Two coupled potential curves

(a) A particle on the line with two internal states has H = −d²/dx² + [[V₁, C], [C, V₂]] (ħ²/2m = 1), with V₁ = x², V₂ = x² − x and C = x. Enclose its lowest energy E₀.
(b) As in (a), with V₂ = x² − 2x.
(c) As in (a), with V₂ = x² − 6x.

Bounds are rounded outwards (lower ones down, upper ones up). Gaps and percentages come from the rounded numbers as printed.

(a) Each channel obeys −d²/dx² ≥ W′ − W² with a W of its own. So with Uᵢ = Vᵢ + Wᵢ′ − Wᵢ², H ≥ E if U₁ > E and (U₁ − E)(U₂ − E) ≥ C² everywhere.

Take W₁ = W₂ = x/2 − 1/2, and E = −1/4. Then
  U₁ − E = 3x²/4 + x/2 + 1/2 = (1/8)(x + 2)² + 5x²/8
  U₂ − E = 3x²/4 − x/2 + 1/2
  (U₁ − E)(U₂ − E) − C² = 9x⁴/16 − x²/2 + 1/4 = (1/4)(x² − 1)² + 5x⁴/16
so E₀ ≥ −1/4 = −0.25.

Take W₁ = W₂ = 2x/3 − 1/3, and E = −1/6. Then
  U₁ − E = 5x²/9 + 4x/9 + 13/18 = (5/9)(x + 2/5)² + 19/30
  U₂ − E = 5x²/9 − 5x/9 + 13/18
  (U₁ − E)(U₂ − E) − C² = 25x⁴/81 − 5x³/81 − 4x²/9 − 13x/162 + 169/324 = (25/81)(x² − x/10 − 3/4)² + (5/324)(x − 41/10)² + 287/3240
so E₀ ≥ −1/6 > −0.167.

Upper bound. Put exp(−a(x − bᵢ)²/2) in channel i, with overlap exp(−a(b₁ − b₂)²/4). For a = 1, b₁ = 2/3 and b₂ = 2/3, the channels' energies are 1/2 + 1/2 + 4/9 = 13/9 and 1/2 + 1/2 − 2/9 = 7/9, and their coupling is 2/3. So E₀ ≤ 10/9 − √((1/3)² + 4/9) = 10/9 − √5/3 < 0.366.

So −0.167 ≤ E₀ ≤ 0.366, a gap of 53% of the height above the lower adiabatic curve's minimum (1.00). Numerically (uncertified) E₀ ≈ 0.3455. On the same scale the lower bounds −0.250 and −0.167 miss it by 60% and 51%, and the upper by 2.1%.

(b) Take W₁ = W₂ = 2x/3 − 2/3, and E = −7/8. Then
  U₁ − E = 5x²/9 + 8x/9 + 79/72 = (5/9)(x + 4/5)² + 89/120
  U₂ − E = 5x²/9 − 10x/9 + 79/72
  (U₁ − E)(U₂ − E) − C² = 25x⁴/81 − 10x³/81 − 83x²/108 − 79x/324 + 6241/5184 = (25/81)(x² − x/5 − 8/5)² + (143/1215)(x − 15/8)² + 433x²/4860
so E₀ ≥ −7/8 = −0.875.

Take W₁ = x/3 − 1/2 and W₂ = 5x/6 − 1, and E = −3/4. Then
  U₁ − E = 8x²/9 + x/3 + 5/6 = (8/9)(x + 3/16)² + 77/96
  U₂ − E = 11x²/36 − x/3 + 7/12
  (U₁ − E)(U₂ − E) − C² = 22x⁴/81 − 7x³/36 − 73x²/216 − x/12 + 35/72 = (x − 9/8)²[(22/81)(x + 135/176)² + 7001/76032] + (1/256)(x − 45/8)² + 403/9216
so E₀ ≥ −3/4 = −0.75.

For a = 1, b₁ = 5/4 and b₂ = 5/4, the channels' energies are 1/2 + 1/2 + 25/16 = 41/16 and 1/2 + 1/2 − 15/16 = 1/16, and their coupling is 5/4. So E₀ ≤ 21/16 − √((5/4)² + 25/16) = 21/16 − 5√2/4 < −0.4552.

So −0.7500 ≤ E₀ ≤ −0.4552, a gap of 29% of the height above the lower adiabatic curve's minimum (1.00). Numerically (uncertified) E₀ ≈ −0.45711. On the same scale the lower bounds −0.8750 and −0.7500 miss it by 42% and 29%, and the upper by 0.19%.

(c) Take W₁ = W₂ = 2x/3 − 2, and E = −71/8. Then
  U₁ − E = 5x²/9 + 8x/3 + 133/24 = (5/9)(x + 12/5)² + 281/120
  U₂ − E = 5x²/9 − 10x/3 + 133/24
  (U₁ − E)(U₂ − E) − C² = 25x⁴/81 − 10x³/27 − 403x²/108 − 133x/36 + 17689/576 = (25/81)(x² − 3x/5 − 39/5)² + (79/87)(x − 29/8)² + 67x²/1044
so E₀ ≥ −71/8 = −8.875.

For a = 1, b₁ = 3 and b₂ = 3, the channels' energies are 1/2 + 1/2 + 9 = 10 and 1/2 + 1/2 − 9 = −8, and their coupling is 3. So E₀ ≤ 1 − √(9² + 9) = 1 − 3√10 < −8.4868.

So −8.8750 ≤ E₀ ≤ −8.4868, a gap of 39% of the height above the lower adiabatic curve's minimum (1.00). Numerically (uncertified) E₀ ≈ −8.49342. On the same scale the lower bound misses it by 38%, and the upper by 0.66%.